Order of two Bloch levels at Γ in a body-centred tetragonal lattice with space group I4/mcm

A particle in the infinite continuum has H = −∇² + V, with

V = −0.8 C₁
C₁ = sin 2x sin y cos z − sin x sin 2y cos z

The coordinates are the phases bᵢ·r of the conventional cell's reciprocal basis, so ∇² = ∂x² + ∂y² + 0.25∂z², with energies in units of ħ²b₁²/2m. Reciprocal vectors G = (h, j, l) have integer entries with h + j + l even, and |G|² = h² + j² + 0.25l².

At Bloch vector k = (0, 0, 0), sector A is odd under (x, y, z) → (x, −y, z + π), (x, y, −z) and (−y, −x, z + π). Sector B is even under (−x, y, z + π) and (x, y, −z), and odd under (−x, −y, −z). Bound their lowest levels, E_A and E_B, and Δ = E_B − E_A.

Bounds and percentage ranges are rounded outwards (lower limits down, upper ones up). Percentages and bounds on Δ come from the printed numbers.

Term by term V ≥ −(0.8×2) = −1.6, and subdividing the cell proves V ≥ v = −1.24.

Sector A has symmetrized waves of kinetic energy 1.25, 3.25, 5.25, …, of which 15 are needed.

function | kinetic energy t | mean square
f₁ = cos x sin z + cos y sin z | 1.25 | 1/2
f₂ = cos x sin 3z + cos y sin 3z | 3.25 | 1/2
f₃ = cos 2x cos y sin z + cos x cos 2y sin z | 5.25 | 1/4
f₄ = cos 2x cos y sin 3z + cos x cos 2y sin 3z | 7.25 | 1/4
f₅ = sin 3x sin y sin 2z − sin x sin 3y sin 2z | 11 | 1/4
f₆ = cos 3x cos 2y sin z + cos 2x cos 3y sin z | 13.25 | 1/4
f₇ = cos 3x cos 2y sin 3z + cos 2x cos 3y sin 3z | 15.25 | 1/4
f₈ = cos 4x cos y sin z + cos x cos 4y sin z | 17.25 | 1/4
f₉ = cos 4x cos y sin 3z + cos x cos 4y sin 3z | 19.25 | 1/4
f₁₀ = cos 5x sin z + cos 5y sin z | 25.25 | 1/2
f₁₁ = cos 4x cos 3y sin z + cos 3x cos 4y sin z | 25.25 | 1/4
f₁₂ = cos 5x sin 3z + cos 5y sin 3z | 27.25 | 1/2
f₁₃ = cos 4x cos 3y sin 3z + cos 3x cos 4y sin 3z | 27.25 | 1/4
f₁₄ = cos 5x cos 2y sin z + cos 2x cos 5y sin z | 29.25 | 1/4
f₁₅ = cos 5x cos 2y sin 3z + cos 2x cos 5y sin 3z | 31.25 | 1/4

C₁f₁ = (1/4) f₅
Vf₁ = −0.2 f₅
C₁f₅ = (1/8) f₁ + (1/8) f₂ − (1/4) f₃ − (1/4) f₄ + (1/8) f₆ + (1/8) f₇ + (1/8) f₈ + (1/8) f₉ − (1/8) f₁₀ − (1/8) f₁₁ − (1/8) f₁₂ − (1/8) f₁₃ + (1/8) f₁₄ + (1/8) f₁₅
Vf₅ = −0.1 f₁ − 0.1 f₂ + 0.2 f₃ + 0.2 f₄ − 0.1 f₆ − 0.1 f₇ − 0.1 f₈ − 0.1 f₉ + 0.1 f₁₀ + 0.1 f₁₁ + 0.1 f₁₂ + 0.1 f₁₃ − 0.1 f₁₄ − 0.1 f₁₅

So f₁ has energy θ = 1.25, and squared couplings (after normalization) w₅ = 0.2²/2 = 0.02. Orthogonal to f₁ and f₅, H ≥ t + v ≥ 3.25 − 1.24 = 2.01. So E = 1.2479 is a lower bound if the Schur complement of H − E on f₁ and f₅ is nonnegative. Each other function lowers that by at most the product of its couplings over t + v − E, which leaves 1/2 × [[a, b], [b, c]], with
a = 0.0021
c = 4.87605 − 0.01/0.7621 − 0.02/2.7621 − 0.02/4.7621 − 0.005/10.7621 − 0.005/12.7621 − 0.005/14.7621 − 0.005/16.7621 − 0.015/22.7621 − 0.015/24.7621 − 0.005/26.7621 − 0.005/28.7621 ≥ 4.84836
b = −0.1
As a > 0 and ac ≥ b², E_A ≥ 1.2479. From above, f₁ + u f₅ has energy (1.25 − 0.2 u + 5.5 u²)/(1 + 0.5 u²), and u = 0.021 gives E_A ≤ 1.2480.

Sector B starts at t = 1.25, 2, 3, …, of which 14 are needed.

function | t | mean square
g₁ = sin x cos z | 1.25 | 1/4
g₂ = cos x sin y | 2 | 1/4
g₃ = cos x sin y cos 2z | 3 | 1/8
g₄ = sin 2y | 4 | 1/2
g₅ = sin 2y cos 2z | 5 | 1/4
g₆ = sin 2x cos y cos z | 5.25 | 1/8
g₇ = sin x cos 2y cos z | 5.25 | 1/8
g₈ = cos 2x sin 2y | 8 | 1/4
g₉ = cos 2x sin 2y cos 2z | 9 | 1/8
g₁₀ = sin 3x cos z | 9.25 | 1/4
g₁₁ = cos 3x sin y | 10 | 1/4
g₁₂ = cos 3x sin y cos 2z | 11 | 1/8
g₁₃ = sin 3x cos 2y cos z | 13.25 | 1/8
g₁₄ = sin 2x cos 3y cos z | 13.25 | 1/8

C₁g₁ = (1/4) g₂ + (1/4) g₃ − (1/4) g₄ − (1/4) g₅ + (1/4) g₈ + (1/4) g₉ − (1/4) g₁₁ − (1/4) g₁₂
Vg₁ = −0.2 g₂ − 0.2 g₃ + 0.2 g₄ + 0.2 g₅ − 0.2 g₈ − 0.2 g₉ + 0.2 g₁₁ + 0.2 g₁₂
C₁g₂ = (1/4) g₁ − (1/4) g₆ − (1/4) g₇ + (1/4) g₁₀ − (1/4) g₁₃ + (1/4) g₁₄
Vg₂ = −0.2 g₁ + 0.2 g₆ + 0.2 g₇ − 0.2 g₁₀ + 0.2 g₁₃ − 0.2 g₁₄

Here θ = 1.25, and w₂ = 0.2² = 0.04, w₃ = 0.2²/2 = 0.02, w₄ = 0.2²×2 = 0.08, w₅ = 0.2² = 0.04, w₈ = 0.2² = 0.04, w₉ = 0.2²/2 = 0.02, w₁₁ = 0.2² = 0.04 and w₁₂ = 0.2²/2 = 0.02. Keeping g₁ and g₂, with E = 1.093 below 3 − 1.24:
a = 0.157 − 0.02/0.667 − 0.08/1.667 − 0.04/2.667 − 0.04/5.667 − 0.02/6.667 − 0.04/7.667 − 0.02/8.667 ≥ 0.0464
c = 0.907 − 0.04/2.917 − 0.04/6.917 − 0.04/10.917 ≥ 0.8838
b = −0.2
As a > 0 and ac ≥ b², E_B ≥ 1.093. From above, g₁ + u g₂ has energy (1.25 − 0.4 u + 2 u²)/(1 + u²), and u = 0.25 gives E_B ≤ 1.200.

So far −0.155 ≤ Δ ≤ −0.0479, which already puts B lower. Now let P project on a sector's n functions of least kinetic energy, listed above or not. Ritz's upper bound ignores the rest. Schur's lower bound keeps the couplings to them, but lowers V to −1.24 among them. Aronszajn's lowers W = V + 1.24 ≥ 0 to WP(PWP)⁻¹PW, and also bounds the second level, which Temple's inequality needs.

sector | n | Ritz (upper) | Schur | Aronszajn | Temple | (upper − best lower)/splitting | time
A | 1 | 1.2500 | 1.2476 | 1.2476 | 1.2236 | 2.2% | 4 ms
A | 3 | 1.2500 | 1.2476 | 1.2476 | 1.2399 | 2.2% | 4 ms
A | 7 | 1.2479436 | 1.2479422 | 1.2479422 | 1.2479307 | 0.0013% | 5 ms
B | 1 | 1.25 | 0.67 | 0.71 | no bound | 485% | 10 ms
B | 3 | 1.190 | 1.111 | 1.116 | 0.900 | 66% | 6 ms
B | 8 | 1.152 | 1.133 | 1.134 | 1.008 | 16% | 6 ms
B | 18 | 1.1393 | 1.1361 | 1.1362 | 1.1075 | 2.8% | 7 ms
B | 41 | 1.136546 | 1.136527 | 1.136528 | 1.136134 | 0.016% | 11 ms
B | 91 | 1.13652924 | 1.13652894 | 1.13652894 | 1.13651925 | 0.00027% | 26 ms

Hence −0.11141466 ≤ Δ ≤ −0.11141296, and B is lower. Among all the levels at this k (uncertified), E_A is band 11 and E_B is shared by bands 5 and 6.

First-order perturbation theory gives Δ = 0, missing the splitting. Second order gives 1.25 − 0.02/9.75 ≈ 1.2479487 for A, which is provably too high, by 0.0045% to 0.0059% of |Δ|. For B it gives 1.25 − 0.04/0.75 − 0.02/1.75 − 0.08/2.75 − 0.04/3.75 − 0.04/6.75 − 0.02/7.75 − 0.04/8.75 − 0.02/9.75 ≈ 1.1303512, which is provably too low, by about 5.5% of |Δ|.

Against E_A ≈ 1.247942 (from a more precise calculation), at n = 3 the Ritz value, 1.250001, is 0.002059 too high and the Schur bound, 1.247644, is 0.000298 too low. The omitted part of the state has mean kinetic energy 11 and mean potential −0.03 (uncertified), where the bound assumes −1.24. Giving every omitted function the least of their kinetic energies, 7.25, makes the Schur bound 1.245784, which multiplies its error by 7.2. Using the floor −1.6 instead makes the Schur bound 1.247540, which multiplies its error by 1.3.